Kerr modes with pair hopping on two triangles that share a side

The a are boson annihilation operators, with no limit on the numbers n = a†a. Enclose the lowest eigenvalue E₀ of
  (a) H = 9a₁†²a₁² + 7a₂†²a₂² + 7a₃†²a₃² + 9a₄†²a₄² − (4a₁² + 4a₂² + 4a₃² + 4a₄² + a₂†²a₁² + a₃†²a₁² + 2a₃†²a₂² + a₄†²a₂² + a₄†²a₃² + h.c.)
  (b) H = 4a₁†a₁ − 4a₂†a₂ − 4a₃†a₃ + 4a₄†a₄ + 6a₁†²a₁² + 6a₂†²a₂² + 6a₃†²a₃² + 6a₄†²a₄² − (4a₁² + 12a₂² + 12a₃² + 4a₄² + a₂†²a₁² + a₃†²a₁² + a₃†²a₂² + a₄†²a₂² + a₄†²a₃² + h.c.)
  (c) H = −4a₁†a₁ − 4a₂†a₂ − 4a₃†a₃ − 8a₄†a₄ + 4a₁†²a₁² + 5a₂†²a₂² + 5a₃†²a₃² + 4a₄†²a₄² − (6a₂² + 6a₃² + a₂†²a₁² + a₃†²a₁² + a₃†²a₂² + a₄†²a₂² + a₄†²a₃² + h.c.)
  (d) H = −2a₁†a₁ − 2a₂†a₂ − 2a₃†a₃ − 2a₄†a₄ + 5a₁†²a₁² + 6a₂†²a₂² + 6a₃†²a₃² + 5a₄†²a₄² − (6a₁² + 8a₂² + 8a₃² + 6a₄² + a₂†²a₁² + a₃†²a₁² + a₃†²a₂² + a₄†²a₂² + a₄†²a₃² + h.c.)

Bounds are rounded outwards (lower ones down, upper ones up). Percentages come from the rounded numbers as printed.

(a) With |A|² = A†A, put each term that changes the n's into a square:
  |a₁² − a₂²|² = a₁†²a₁² + a₂†²a₂² − (a₂†²a₁² + h.c.)
  |a₁² − a₃²|² = a₁†²a₁² + a₃†²a₃² − (a₃†²a₁² + h.c.)
  2|a₂² − a₃²|² = 2a₂†²a₂² + 2a₃†²a₃² − (2a₃†²a₂² + h.c.)
  (1/6)|2a₂² − 3a₄²|² = (2/3)a₂†²a₂² + (3/2)a₄†²a₄² − (a₄†²a₂² + h.c.)
  (1/6)|2a₃² − 3a₄²|² = (2/3)a₃†²a₃² + (3/2)a₄†²a₄² − (a₄†²a₃² + h.c.)
  (2/3)|−2 + 3a₁²|² = 8/3 + 6a₁†²a₁² − (4a₁² + h.c.)
  (1/5)|−5 + 4a₂²|² = 5 + (16/5)a₂†²a₂² − (4a₂² + h.c.)
  (1/5)|−5 + 4a₃²|² = 5 + (16/5)a₃†²a₃² − (4a₃² + h.c.)
  (2/3)|−2 + 3a₄²|² = 8/3 + 6a₄†²a₄² − (4a₄² + h.c.)
Since a†²a² = n(n − 1), what is left is −46/3 and a function of each whole number n:
  n₁(n₁ − 1) ≥ 0, at n₁ = 0
  (2/15)n₂(n₂ − 1) ≥ 0, at n₂ = 0
  (2/15)n₃(n₃ − 1) ≥ 0, at n₃ = 0
  nothing on site 4
The squares are nonnegative, so adding all this gives E₀ ≥ −46/3 ≥ −15.3334.

For an upper bound, take coherent states with α = (0.8, 1, 1, 0.8), which replace each a and a† by its α. Then ⟨H⟩ = 9·0.4096 + 7 + 7 + 9·0.4096 − 8·0.64 − 8 − 8 − 8·0.64 − 2·0.64 − 2·0.64 − 4 − 2·0.64 − 2·0.64 = −13.9872.

Hence −15.3334 ≤ E₀ ≤ −13.9872, a gap of 9.6% of the trial energy's depth below the vacuum (at 0).

(b) Take
  (1/6)|3a₁² − 2a₂²|² = (3/2)a₁†²a₁² + (2/3)a₂†²a₂² − (a₂†²a₁² + h.c.)
  (1/2)|2a₁² − a₃²|² = 2a₁†²a₁² + (1/2)a₃†²a₃² − (a₃†²a₁² + h.c.)
  |a₂² − a₃²|² = a₂†²a₂² + a₃†²a₃² − (a₃†²a₂² + h.c.)
  (1/28)|4a₂² − 7a₄²|² = (4/7)a₂†²a₂² + (7/4)a₄†²a₄² − (a₄†²a₂² + h.c.)
  (1/28)|4a₃² − 7a₄²|² = (4/7)a₃†²a₃² + (7/4)a₄†²a₄² − (a₄†²a₃² + h.c.)
  (4/15)|−5 + 3a₁²|² = 20/3 + (12/5)a₁†²a₁² − (4a₁² + h.c.)
  (4/11)|−11 + 3a₂²|² = 44 + (36/11)a₂†²a₂² − (12a₂² + h.c.)
  (6/7)|−7 + 2a₃²|² = 42 + (24/7)a₃†²a₃² − (12a₃² + h.c.)
  (4/15)|−5 + 3a₄²|² = 20/3 + (12/5)a₄†²a₄² − (4a₄² + h.c.)
What is left is −298/3 and
  (1/10)n₁(n₁ − 1) + 4n₁ ≥ 0, at n₁ = 0
  (113/231)n₂(n₂ − 1) − 4n₂ ≥ −2360/231, at n₂ = 5
  (1/2)n₃(n₃ − 1) − 4n₃ ≥ −10, at n₃ = 4
  (1/10)n₄(n₄ − 1) + 4n₄ ≥ 0, at n₄ = 0
So E₀ ≥ −119.5498.

For an upper bound, take coherent states with α = (1.2, 1.8, 1.8, 1.2). Then ⟨H⟩ = 4·1.44 − 4·3.24 − 4·3.24 + 4·1.44 + 6·2.0736 + 6·10.4976 + 6·10.4976 + 6·2.0736 − 8·1.44 − 24·3.24 − 24·3.24 − 8·1.44 − 2·4.6656 − 2·4.6656 − 2·10.4976 − 2·4.6656 − 2·4.6656 = −100.4256.

Hence −119.5498 ≤ E₀ ≤ −100.4256, a gap of 19% of the trial energy's depth below the vacuum (at 0).

(c) Take
  (1/6)|3a₁² − 2a₂²|² = (3/2)a₁†²a₁² + (2/3)a₂†²a₂² − (a₂†²a₁² + h.c.)
  (1/6)|3a₁² − 2a₃²|² = (3/2)a₁†²a₁² + (2/3)a₃†²a₃² − (a₃†²a₁² + h.c.)
  |a₂² − a₃²|² = a₂†²a₂² + a₃†²a₃² − (a₃†²a₂² + h.c.)
  (1/12)|3a₂² − 4a₄²|² = (3/4)a₂†²a₂² + (4/3)a₄†²a₄² − (a₄†²a₂² + h.c.)
  (1/12)|3a₃² − 4a₄²|² = (3/4)a₃†²a₃² + (4/3)a₄†²a₄² − (a₄†²a₃² + h.c.)
  2|−3 + a₂²|² = 18 + 2a₂†²a₂² − (6a₂² + h.c.)
  2|−3 + a₃²|² = 18 + 2a₃†²a₃² − (6a₃² + h.c.)
What is left is −36 and
  n₁(n₁ − 1) − 4n₁ ≥ −6, at n₁ = 2
  (7/12)n₂(n₂ − 1) − 4n₂ ≥ −9, at n₂ = 4
  (7/12)n₃(n₃ − 1) − 4n₃ ≥ −9, at n₃ = 4
  (4/3)n₄(n₄ − 1) − 8n₄ ≥ −16, at n₄ = 3
So E₀ ≥ −76.

For an upper bound, take coherent states with α = (1.4, 1.8, 1.8, 1.6). Then ⟨H⟩ = −4·1.96 − 4·3.24 − 4·3.24 − 8·2.56 + 4·3.8416 + 5·10.4976 + 5·10.4976 + 4·6.5536 − 12·3.24 − 12·3.24 − 2·6.3504 − 2·6.3504 − 2·10.4976 − 2·8.2944 − 2·8.2944 = −65.0176.

Hence −76 ≤ E₀ ≤ −65.0176, a gap of 17% of the trial energy's depth below the vacuum (at 0).

(d) Take
  (1/20)|5a₁² − 4a₂²|² = (5/4)a₁†²a₁² + (4/5)a₂†²a₂² − (a₂†²a₁² + h.c.)
  (1/20)|5a₁² − 4a₃²|² = (5/4)a₁†²a₁² + (4/5)a₃†²a₃² − (a₃†²a₁² + h.c.)
  |a₂² − a₃²|² = a₂†²a₂² + a₃†²a₃² − (a₃†²a₂² + h.c.)
  (1/20)|4a₂² − 5a₄²|² = (4/5)a₂†²a₂² + (5/4)a₄†²a₄² − (a₄†²a₂² + h.c.)
  |a₃² − a₄²|² = a₃†²a₃² + a₄†²a₄² − (a₄†²a₃² + h.c.)
  2|−3 + a₁²|² = 18 + 2a₁†²a₁² − (6a₁² + h.c.)
  (1/3)|−8 + 3a₂²|² = 64/3 + 3a₂†²a₂² − (8a₂² + h.c.)
  (8/3)|−3 + a₃²|² = 24 + (8/3)a₃†²a₃² − (8a₃² + h.c.)
  (3/5)|−5 + 2a₄²|² = 15 + (12/5)a₄†²a₄² − (6a₄² + h.c.)
What is left is −235/3 and
  (1/2)n₁(n₁ − 1) − 2n₁ ≥ −3, at n₁ = 2
  (2/5)n₂(n₂ − 1) − 2n₂ ≥ −18/5, at n₂ = 3
  (8/15)n₃(n₃ − 1) − 2n₃ ≥ −44/15, at n₃ = 2
  (7/20)n₄(n₄ − 1) − 2n₄ ≥ −39/10, at n₄ = 3
So E₀ ≥ −2753/30 ≥ −91.7667.

For an upper bound, take coherent states with α = (1.6, 1.6, 1.6, 1.6). Then ⟨H⟩ = −2·2.56 − 2·2.56 − 2·2.56 − 2·2.56 + 5·6.5536 + 6·6.5536 + 6·6.5536 + 5·6.5536 − 12·2.56 − 16·2.56 − 16·2.56 − 12·2.56 − 2·6.5536 − 2·6.5536 − 2·6.5536 − 2·6.5536 − 2·6.5536 = −85.1968.

Hence −91.7667 ≤ E₀ ≤ −85.1968, a gap of 7.7% of the trial energy's depth below the vacuum (at 0).